Anticommutation bounds for the XY model on a 16-site fragment of the simple cubic lattice

With Pauli matrices X, Y, Z on 16 sites, H is the sum of
4XᵢXⱼ + YᵢYⱼ on i–j = 1–2, 1–5, 2–6, 3–4, 3–11, 4–12, 5–6, 5–13, 6–7, 6–9, 6–14, 7–8, 7–10, 8–11, 9–10, 10–11, 11–12, 11–15, 12–16, 13–14, 15–16
Bound its lowest eigenvalue E₀.

Bounds, including those on the stars' eigenvalues, are rounded outwards (lower ones down, upper ones up). Percentages come from the printed bounds.

The 42 terms alone give E₀ ≥ −21×4 − 21×1 = −105. If strings P anticommute in pairs, (Σ cP)² = Σ c². Split H into such groups, and add up their minima:
  4X₁X₂ + Y₁Y₅ ≥ −√17
  Y₁Y₂ + 4X₁X₅ ≥ −√17
  4X₂X₆ + Y₆Y₁₄ ≥ −√17
  Y₂Y₆ + 4X₅X₆ ≥ −√17
  4X₃X₄ + Y₄Y₁₂ ≥ −√17
  Y₃Y₄ + 4X₃X₁₁ ≥ −√17
  Y₃Y₁₁ + 4X₁₀X₁₁ ≥ −√17
  4X₄X₁₂ + Y₁₂Y₁₆ ≥ −√17
  Y₅Y₆ + 4X₆X₇ ≥ −√17
  4X₅X₁₃ + Y₁₃Y₁₄ ≥ −√17
  Y₅Y₁₃ + 4X₁₃X₁₄ ≥ −√17
  Y₆Y₇ + 4X₇X₈ ≥ −√17
  4X₆X₉ + Y₉Y₁₀ ≥ −√17
  Y₆Y₉ + 4X₆X₁₄ ≥ −√17
  Y₇Y₈ + 4X₇X₁₀ ≥ −√17
  Y₇Y₁₀ + 4X₉X₁₀ ≥ −√17
  4X₈X₁₁ + Y₁₁Y₁₂ ≥ −√17
  Y₈Y₁₁ + 4X₁₁X₁₂ ≥ −√17
  Y₁₀Y₁₁ + 4X₁₁X₁₅ ≥ −√17
  Y₁₁Y₁₅ + 4X₁₅X₁₆ ≥ −√17
  4X₁₂X₁₆ + Y₁₅Y₁₆ ≥ −√17
So E₀ ≥ −21×√17 ≥ −86.586.

Or split H into stars, each with half of each of one site's bonds. Their lowest eigenvalues are at least −4.124 for {1,2,3,4,8,9,13,14,15,16}, −6.106 for {5,7,10,12} and −10.08 for {6,11}, so E₀ ≥ −85.824.

From above, take a stabilizer state with X₁X₂ = X₁X₅ = X₂X₆ = X₃X₄ = X₃X₁₁ = X₄X₁₂ = X₅X₁₃ = X₆X₇ = X₆X₉ = X₆X₁₄ = X₇X₈ = X₇X₁₀ = X₈X₁₁ = X₁₁X₁₅ = X₁₂X₁₆ = −1. Then X₅X₆ = X₁X₂·X₁X₅·X₂X₆ = −1, X₉X₁₀ = X₆X₇·X₆X₉·X₇X₁₀ = −1, X₁₀X₁₁ = X₇X₈·X₇X₁₀·X₈X₁₁ = −1, X₁₁X₁₂ = X₃X₄·X₃X₁₁·X₄X₁₂ = −1, X₁₃X₁₄ = X₁X₂·X₁X₅·X₂X₆·X₅X₁₃·X₆X₁₄ = −1 and X₁₅X₁₆ = X₃X₄·X₃X₁₁·X₄X₁₂·X₁₁X₁₅·X₁₂X₁₆ = −1. The other 21 terms average 0, as each anticommutes with one of these (Y₁Y₂ with X₁X₅, Y₁Y₅ with X₁X₂, Y₂Y₆ with X₁X₂, Y₃Y₄ with X₃X₁₁, Y₃Y₁₁ with X₃X₄, Y₄Y₁₂ with X₃X₄, Y₅Y₆ with X₁X₅, Y₅Y₁₃ with X₁X₅, …). So E₀ ≤ −21×4 = −84.

A Lanczos vector on 65,536 states certifies E₀ ≤ −84.77113. Relative to that upper bound, the groups are 2.1% off, the stars 1.2% and the stabilizer state 0.91%. A moment bound minimizes ⟨H⟩ requiring only ⟨O†O⟩ ≥ 0, for O in the span of 1 and:
  the 48 single Paulis (117 moments after symmetry): no gain over −105
  the 42 terms, knowing only which anticommute (Lovász): E₀ ≥ −86.586, 2.1% off
  the terms, with their true products (222 moments): E₀ ≥ −86.586, 2.1% off
  + all strings on a site or bond (1014 moments, 0.8 s): E₀ ≥ −84.943, 0.20% off
  + products of touching terms (2490 moments, 10 s): E₀ ≥ −84.7744, 0.0039% off

Uncertified means of each type of term:
term | Lovász | last relaxation | a ground state
XX | −0.970 | −0.991 | −0.991
YY | −0.243 | −0.075 | −0.074